Cutting a C₂₄H₁₆ hydrocarbon with five hexagons into fragments: lower bounds in the extended Hubbard model

The molecule is C₂₄H₁₆, with the SMILES c1ccc(-c2c3ccccc3cc3c2ccc2ccccc23)cc1. Its 24 carbons, numbered in that order, have one π orbital each, and the 28 bonds are 1–2–…–22, 23–24, 1–24, 4–23, 5–14, 6–11, 13–22 and 17–22. The Hamiltonian is H = −Σ tᵢⱼhᵢⱼ + U Σ nᵢ↑nᵢ↓ + V Σ (nᵢ − 1)(nⱼ − 1), where hᵢⱼ = Σσ (c†ᵢσ cⱼσ + h.c.) hops along a bond. The hopping tᵢⱼ is 0.9 on 4–5, and 1 on the other bonds, with U = 12 and V = 1 on the bonds.

We bound E₀, the lowest energy of this finite lattice model with 24 π electrons, using interacting pieces of at most six atoms.

Bounds are rounded outwards (lower ones down, upper ones up, after a tiny safety margin that can shift even round values). Gaps and percentages come from the printed numbers.

From above, the best determinant found, which breaks spin symmetry with |n↑ − n↓| up to 0.97, gives −4.993 and a matrix-product state of bond dimension 300 gives E₀ ≤ −6.536, with a hopping energy of −12.7. For a lower bound, put xᵢ = nᵢ − 1 and qᵢ = xᵢ²/2. Since Σxᵢ = 0, the on-site terms equal 12Σqᵢ. If H is cut into pieces, E₀ is at least the sum of their lowest eigenvalues, each taken over all electron numbers N and spins S (Anderson's bound).

Start with the bonds. Each term is shared equally among those of the 28 pieces that contain it. Like pieces share a row.

piece | how many | N, S | energy ≥
−h₁₂ + 6(q₁ + q₂) + x₁x₂ | 11 | 2, 0 | −0.7016
−h₃₄ + 6q₃ + 4q₄ + x₃x₄ | 10 | 2, 0 | −0.8285
−0.9h₄₅ + 4(q₄ + q₅) + x₄x₅ | 1 | 2, 0 | −0.8431
−h₅₆ + 4(q₅ + q₆) + x₅x₆ | 6 | 2, 0 | −1.0001

So E₀ ≥ −11×0.7016 − 10×0.8285 − 0.8431 − 6×1.0001 = −22.8463. The pieces' ground states disagree: ⟨q₆⟩ is 0.073 in {6, 7} but 0.100 in {6, 11} (the symmetry-averaged trial state has 0.028). Moving a little of a term to the piece where it contributes the higher energy raises the sum.

The next table tunes the shares, then adds a free-electron piece that spans the whole graph (its minimum is −Σ|one-electron levels|), and then lets overlapping pieces trade terms Sᵢ·Sⱼ, xᵢxⱼ and longer hops that cancel in the sum. A linking piece is a bond that those rings miss, with its neighbours if that makes at most six.

pieces | how many | atoms in each | equal | tuned | free piece | trades | gap/hopping energy | seconds
bonds | 28 | 2 | −22.85 | −22.49 | −21.10 | −21.10 | 115% | 6.8
stars (an atom and its neighbours) | 24 | 3–4 | −11.75 | −8.27 | −8.27 | −8.22 | 13% | 17
connected triples | 40 | 3 | −13.14 | −10.05 | −10.05 | −10.02 | 27% | 27
hexagons with linking pieces | 6 | 6 | −8.91 | −8.37 | −8.37 | −8.33 | 14% | 40
connected sets of four | 67 | 4 | −12.43 | −7.86 | −7.86 | −7.61 | 8.5% | 300
bonds with all their neighbours | 28 | 4–6 | −10.87 | −7.46 | −7.46 | −7.25 | 5.6% | 140

For the bonds with all their neighbours, the three steps remove 79%, 0% and 5% of the equal shares' gap. The stars end above the hexagons with linking pieces, although the latter have up to six atoms.

Here is a whole certificate on the hexagons with linking pieces, with the shares from the column “tuned” rounded. A piece's slack is its mean in the trial state less its bound.

piece | copies | N, S | energy ≥ | slack
−(h₁₂ + h₁,₂₄ + h₂₃ + h₂₃,₂₄) − 0.7(h₃₄ + h₄,₂₃) + 12(q₁ + q₂ + q₂₄) + 11.6(q₃ + q₂₃) − 0.4q₄ + x₁x₂ + x₁x₂₄ + x₂x₃ + x₂₃x₂₄ − 1.8(x₃x₄ + x₄x₂₃) | 1 | 5, 1/2 or 7, 1/2 | −1.418 | 0.040
−0.3(h₃₄ + h₄,₂₃) − 0.9h₄₅ − 0.6(h₅₆ + h₅,₁₄) + 0.4(q₃ + q₂₃) + 12.4q₄ + 12.2q₅ + 1.2q₆ + 1.9q₁₄ + 2.8(x₃x₄ + x₄x₂₃) + x₄x₅ + 2.1x₅x₆ + 2.2x₅x₁₄ | 1 | 5, 1/2 or 7, 1/2 | −0.751 | 0.212
−0.4(h₅₆ + h₅,₁₄) − 0.2h₆,₁₁ − (h₁₁,₁₂ + h₁₂,₁₃) − 0.1h₁₃,₁₄ − 0.2q₅ + 4.1q₆ + 5.5q₁₁ + 12q₁₂ + 3.6q₁₃ + 3q₁₄ − 1.1x₅x₆ − 1.2x₅x₁₄ + 2.7x₆x₁₁ + x₁₁x₁₂ + x₁₂x₁₃ + 2x₁₃x₁₄ | 1 | 6, 0 | −1.172 | 0.381
−(h₆₇ + h₇₈ + h₈₉ + h₉,₁₀ + h₁₀,₁₁) − 0.8h₆,₁₁ + 6.7q₆ + 12(q₇ + q₈ + q₉ + q₁₀) + 6.5q₁₁ + x₆x₇ + x₇x₈ + x₈x₉ + x₉x₁₀ + x₁₀x₁₁ − 1.7x₆x₁₁ | 1 | 6, 0 | −1.652 | 0.287
−0.9h₁₃,₁₄ − (h₁₃,₂₂ + h₁₄,₁₅ + h₁₅,₁₆ + h₁₆,₁₇) − 0.5h₁₇,₂₂ + 8.4q₁₃ + 7.1q₁₄ + 12(q₁₅ + q₁₆) + 6.1q₁₇ + 7.8q₂₂ − x₁₃x₁₄ + x₁₃x₂₂ + x₁₄x₁₅ + x₁₅x₁₆ + x₁₆x₁₇ + 0.8x₁₇x₂₂ | 1 | 6, 0 | −1.741 | 0.681
−(h₁₇,₁₈ + h₁₈,₁₉ + h₁₉,₂₀ + h₂₀,₂₁ + h₂₁,₂₂) − 0.5h₁₇,₂₂ + 5.9q₁₇ + 12(q₁₈ + q₁₉ + q₂₀ + q₂₁) + 4.2q₂₂ + x₁₇x₁₈ + x₁₈x₁₉ + x₁₉x₂₀ + x₂₀x₂₁ + x₂₁x₂₂ + 0.2x₁₇x₂₂ | 1 | 6, 0 | −1.676 | 0.273

So E₀ ≥ −1.418 − 0.751 − 1.172 − 1.652 − 1.741 − 1.676 = −8.410. The slacks add up to 1.874, which is this certificate's gap, and 36% of that lies in the piece on {13, 14, 15, 16, 17, 22}. The best entry in the table of all the cuts gives −7.25 ≤ E₀ ≤ −6.536.